⁹⁶Zr in the d5/2–s1/2–d3/2–g7/2 shell model with pairing and quadrupole forces, spin 6

⁹⁶Zr is modelled as six neutrons outside an inert ⁹⁰Zr core, in the finite basis of the orbits 1d5/2, 2s1/2, 1d3/2 and 0g7/2 at ε = 0, 1.2, 2 and 2.2 MeV. They interact only through pairing of time-reversed states, with G = 0.2 MeV (so that a J = 0 pair in one orbit gains (j + ½)G), and the force −0.04 MeV·(r₁r₂/b²)² P₂(cos θ₁₂) between distinct nucleons, for oscillator orbitals of length b. Bound E, the lowest of the 462 levels with spin I = 6.

After allowing for any numerical error, bounds are rounded outwards (lower ones down, upper ones up). Gaps come from the printed numbers, and each set of other percentages is rounded to sum to 100%, counting any unlisted rest.

Some diagonal elements of the interaction V, in MeV:
d5/2–d5/2, J = 0, 2, 4: −0.88, −0.03, 0.14
d5/2–s1/2, J = 2, 3: −0.04, 0.22
d5/2–d3/2, J = 1…4: −0.17, −0.02, 0.20, −0.04
s1/2–s1/2, J = 0: −0.20
s1/2–d3/2, J = 1, 2: 0.22, 0.04
d3/2–d3/2, J = 0, 2: −0.64, 0.15
Between J = 0 pairs in d5/2, s1/2, d3/2, g7/2, V ≈ [−0.88, −0.73, −0.57, −0.72; −0.73, −0.20, −0.60, −0.40; −0.57, −0.60, −0.64, −0.83; −0.72, −0.40, −0.83, −1.09].

Average over all determinants of (d5/2)⁶. Pair counts times means of the unrounded V are 15·0.015 for d5/2–d5/2. With Σε = 0, this centroid, taken without regard to spin, is 0.23.

H is the sum over 15 pairs of V + (ε₁ + ε₂)/5, whose lowest eigenvalues are at least −2.203 (J = 0), −0.277 (J = 2), −0.011 (J = 4) and 0.042 (J = 0). So E ≥ 15·(−2.203) ≥ −33.05. By Yang's bound one pair state holds at most 6·16/(2·20) = 12/5 pairs, so filling the multiplets gives E ≥ (12/5)·(−2.203) + 12·(−0.277) + (3/5)·(−0.011) ≥ −8.62.

Minimizing ⟨H⟩ over two-body density matrices that obey necessary conditions gives a lower bound. Coupled to good angular momentum, the matrix has 94 entries, with ⟨I²⟩ = 42 (which fixes the spin only on average). D, Q and G require ⟨O†O⟩ ≥ 0 for O = aa, a†a† and a†a, and T1 and T2 require ⟨O†O + OO†⟩ ≥ 0 for a†a†a† and a†a†a, in blocks labelled by the rank of O. Where a row's optimum clearly violates a block not yet imposed, one is named.
conditions | blocks, largest size | E ≥ | gap | violated eigenvalue | time
D | 7, 8 | −16.89 | 696% | G(1): −1.9 | 40 ms
DQ | 14, 8 | −16.89 | 696% | G(1): −1.9 | 70 ms
DG | 15, 13 | −0.06 | 73% | T2(1/2): −0.15 | 0.1 s
DQG | 22, 13 | −0.06 | 73% | T2(1/2): −0.15 | 0.1 s
+T1 | 31, 28 | 0.01 | 70% | T2(1/2): −0.11 | 0.3 s
+T2 | 41, 89 | 0.83 | 40% | – | 3 s
From above, diagonalization (1,255 states, 70 ms) gives 1.90. So 0.83 ≤ E ≤ 1.90 MeV, with the lower bound from the +T2 row, whose own certificate isn't printed. Gaps to that upper bound are shares of 2.70 MeV, the depth of V's lowest eigenvalue.

In the trial state, the DQG certificate's squares make up its gap of 1.96 MeV (G 73%, D 27%). Of its 8 G blocks, these matter most. Listed, from unrounded values, are the lowest eigenvalue at the DQ optimum, the MeV lost if the block is dropped, its squares' value in the trial state, and the main transitions in its leading square.
block | eigenvalue | loss | value | transitions
(1) | −1.94 | 1.3 | 0.17 | 64% g7/2→d5/2, 10% d5/2→d5/2, 9% d3/2→d5/2
(3) | −1.19 | 0.97 | 0.75 | 31% d3/2→d3/2, 23% d5/2→d5/2, 19% g7/2→d5/2
(2) | −1.28 | 0.39 | 0.42 | 46% d3/2→d5/2, 23% g7/2→d5/2, 7% d3/2→s1/2
(4) | −0.79 | 0.0075 | 0.08 | 37% g7/2→s1/2, 26% g7/2→d5/2, 16% d3/2→d5/2

The orbits' occupations (uncertified), and the number of pairs in the fullest J = 0 state:
optimum | d5/2 | s1/2 | d3/2 | g7/2 | pairs
DQ | 2.53 | 0.97 | 0.87 | 1.64 | 9.06
DQG | 3.62 | 0.47 | 0.64 | 1.27 | 1.69
+T1 | 3.60 | 0.47 | 0.61 | 1.32 | 1.74
+T2 | 4.02 | 0.30 | 0.44 | 1.24 | 1.32
diagonalization | 4.47 | 0.24 | 0.16 | 1.13 | 0.84

The lowest level of each of these spins, with the same H, has these two lower bounds and upper bound:
I | DQG | +T2 | E ≤
0 | −1.33 | −0.99 | −0.89
2 | −1.20 | −0.81 | 1.11
4 | −0.80 | −0.20 | 1.51
6 | −0.06 | 0.83 | 1.90
8 | 1.07 | 2.28 | 3.85
10 | 2.59 | 4.21 | 4.61
Above the I = 0 level, I = 2 lies at 0.08 to 2.10, I = 4 lies at 0.69 to 2.50 and I = 6 lies at 1.72 to 2.89 MeV, and I = 8 and 10 lie above it too. A mixture of the I = 0 and 10 trial states has the same ⟨I²⟩ as I = 6 and an energy of at most 1.21, so no further positivity condition could lift that spin's bound above that energy.